How low can the lattice energy of rigid-ion RbYF₄ be, over all crystal structures?

Ions are modelled as classical hard spheres with central point charges: Rb⁺ of radius 1.5 Å, Y³⁺ of radius 0.9 Å and F⁻ of radius 1.35 Å. Two ions that don't overlap have the energy Z_i Z_j/r, with r in Å, so the unit is e²/(4πε₀ Å), about 14.4 eV. The radii only define a model, which needn't reproduce a real compound. Bound E₀, the infimum of the Ewald energy per formula unit over all periodic arrangements with the composition RbYF₄, at any density and with any cell.

Bounds are rounded outwards (lower ones down, upper ones up), and the separate crystals' energies up. Gaps come from the printed bounds, as does the final percentage saved, which is rounded up.

Onsager spreads each charge over its ion's surface. By Newton's theorem no pair energy changes, and the total with the self-energies Z²/(2R) is a nonnegative field energy. So E₀ ≥ −(1/1.5 + 9/0.9 + 4/1.35)/2 ≈ −(0.6667 + 10 + 2.963)/2 ≥ −6.82. Shells of like sign may overlap, since that only lowers their repulsion. So the cations' shells can grow by δ if the anions' shrink by δ. The best δ solves 1/(1.5 + δ)² + 9/(0.9 + δ)² = 4/(1.35 − δ)², and δ = 0.46 gives E₀ ≥ −(1/1.96 + 9/1.36 + 4/0.89)/2 ≈ −(0.5102 + 6.6176 + 4.4944)/2 ≥ −5.82.

The contact distances are Rb–Rb 3, Rb–Y 2.4, Rb–F 2.85, Y–Y 1.8, Y–F 2.25, F–F 2.7, and the radius ratios are 1.11 and 0.67. Each structure type (or its antitype) below has its free parameters tuned within a range and is shrunk until ions touch. Only the nearest shells are listed.
type | F around Rb | F around Y | touching, to 0.5% | volume (Å³) | E, at most
TlAlF₄ (c/a = 1.72) | 8 at 3.57, 8 at 4.48 | 6 at 2.25, 16 at 5.03 | Y–F | 157 | −4.489
zircon (c/a = 0.96) | 4 at 2.86, 4 at 3.69 | 4 at 2.25, 4 at 4.36 | Rb–F, Y–F | 184 | −4.160
The first is P4/mmm with a = 4.500 and c/a = 1.72, Rb at (1/2, 1/2, 1/2), Y at (0, 0, 0), F at (0, 1/2, 0) and (0, 0, 0.291). Separate crystals, RbF (CsCl type, −0.61848) + YF₃ (ReO₃ type, −3.97954), give −4.598, which is lower.
The TlAlF₄ type lies 1.331 above the better smearing bound. No shells overlap in it, so all of that is field energy.

More generally, replace each pair energy by a smooth h_ij(r) that is no larger beyond contact. If the matrix of Fourier transforms ĥ_ij(k) is positive semidefinite, the sum of h over all pairs and self-pairs is a sum of squares over k, so E₀ ≥ −[h_RbRb(0) + h_YY(0) + 4h_FF(0)]/2. A semidefinite program takes h_ij as a Gaussian-smoothed pair energy plus a polynomial in r² times a Gaussian, and interval arithmetic verifies it. Its dual is the relaxed optimum, a set of neighbour shells (uncertified, and counted only above 0.02 neighbours) that no crystal need have. Gaps are relative to the best lattice energy found.
method | F touching Rb | F touching Y | h_RbRb(0), h_YY(0), h_FF(0) | lower bound | gap | seconds (per Gaussian width)
ionic radii | – | – | 0.667, 10.000, 0.741 | −6.82 | 48% | –
shifted radii | – | – | 0.510, 6.618, 1.124 | −5.82 | 27% | –
degree 3 | 3.33 | 13.8 | 0.4399, 5.1800, 1.2315 | −5.273 | 15% | 1.2
degree 7 | 3.43 | 11.5 | 0.4253, 5.1289, 1.1514 | −5.080 | 10% | 2.5
degree 15 | 3.38 | 11.3 | 0.4245, 5.1499, 1.1378 | −5.063 | 10% | 4.0
degree 23 | 3.38 | 11.2 | 0.4244, 5.1485, 1.1375 | −5.062 | 10% | 7.0
So −5.062 ≤ E₀ ≤ −4.598.

nearest shells | relaxed optimum | TlAlF₄ type
Rb around Rb | 9.35 at 7.40, 0.94 at 9.57 | 4 at 4.50, 4 at 6.36
Y around Rb | 3.42 at 4.34, 2.55 at 6.73 | 8 at 5.01, 16 at 8.10
F around Rb | 3.38 at 2.85, 4.74 at 4.55 | 8 at 3.57, 8 at 4.48
Y around Y | 12.5 at 3.75, 17.6 at 6.05 | 4 at 4.50, 4 at 6.36
F around Y | 11.2 at 2.25, 18 at 3.89 | 6 at 2.25, 16 at 5.03
F around F | 10.9 at 2.70, 15.6 at 4.17 | 6 at 3.18, 0.5 at 3.24
Without the hard cores between like charges, the bound falls to −5.215, and the optimum has F–F pairs at 2.37.

So forming RbYF₄ from the separate crystals above can save at most 11% of their lattice energy.